Two electrons on a ring with a lattice of five wells

Two electrons (ħ = m = 1) move in the continuum on a ring of circumference 10, with −5 ≤ x ≤ 5, in the potential v(x) = −2 cos(πx). They have the softened Coulomb repulsion w(r) = 2/√(r² + 1) along the chord r = (10/π)|sin(πΔx/10)|. E is the lowest singlet without flux. What does a flux Φ of half a quantum do?

Bounds, including those on w and one-electron levels, are rounded outwards (lower ones down, upper ones up). Tabulated gaps come from the printed numbers.

The lowest one-electron levels are:
Φ | orbital | free wavenumber | energy to first order in v | certified at least
0 | 1 | 0 | 0 + 0 | −0.380
0 | 2, 3 | ±(1/5)π | 0.197 + 0 ± 0 | −0.240, −0.240
0 | 4, 5 | ±(2/5)π | 0.790 + 0 ± 0 | 0.070, 0.070
½ | 1, 2 | ±(1/10)π | 0.049 + 0 ± 0 | −0.344, −0.344
Dropping w gives E ≥ −2 × 0.380 = −0.760, and w ≥ w(10/π) ≥ 0.599 raises that to −0.161.

A preliminary trial state gives E ≤ 0. Bazley's inequality w ≥ P[P(w + c)⁻¹P]⁻¹P − c holds for any projection P and shift c > 0. If P keeps the orbital products with energy under the cutoff 0 + c, all others stay at or above 0, and a finite matrix gives the bound. For the orbitals (1,1) alone, ⟨w⟩ ≈ 1.006 would become 1/0.25245 − 3 ≈ 0.961 at c = 3. The cutoff 3 keeps 27 singlets and gives −0.003.

Rayleigh–Ritz gives upper bounds, and gaps are relative to w's effect, 0.758.
c | cutoff | states | lower | upper | gap | time
3 | 3 | 27 | −0.00205 | −0.00169 | 0.047% | 40 ms
10 | 10 | 88 | −0.0020069 | −0.0020059 | 0.00013% | 40 ms
30 | 30 | 249 | −0.0020069 | −0.0020062 | 9.2×10⁻⁵% | 0.096 s
So −0.0020069 ≤ E ≤ −0.0020062. Even without w, the enclosures of the orbital energies would leave a gap of 4.8×10⁻⁷.

The same method encloses the other states.
state | bound without w | main orbitals and weight | lower | upper | minus E
lowest triplet at Φ = 0 | −0.620 | degenerate | 0.0675767 | 0.0675774 | [0.0695829, 0.0695843]
lowest singlet at Φ = ½ | −0.688 | degenerate | 0.0644778 | 0.0644784 | [0.0664840, 0.0664853]
lowest triplet at Φ = ½ | −0.688 | degenerate | 0.0016705 | 0.0016713 | [0.0036767, 0.0036782]
The flux raises the ground state by between 0.0036767 and 0.0036782. The ground state is a singlet at Φ = 0 and a triplet at Φ = ½.

Other repulsions give:
w | ground state at Φ = 0 | at Φ = ½ | shift
0.2/√(r² + 1) | singlet [−0.66469, −0.66468] | triplet [−0.61526, −0.61525] | [0.04942, 0.04944]
0.5/√(r² + 1) | singlet [−0.53789, −0.53788] | triplet [−0.50922, −0.50921] | [0.02866, 0.02868]
1/√(r² + 1) | singlet [−0.34895, −0.34894] | triplet [−0.33594, −0.33593] | [0.01300, 0.01302]
3/√(r² + 1) | singlet [0.33057, 0.33058] | triplet [0.33191, 0.33192] | [0.00133, 0.00135]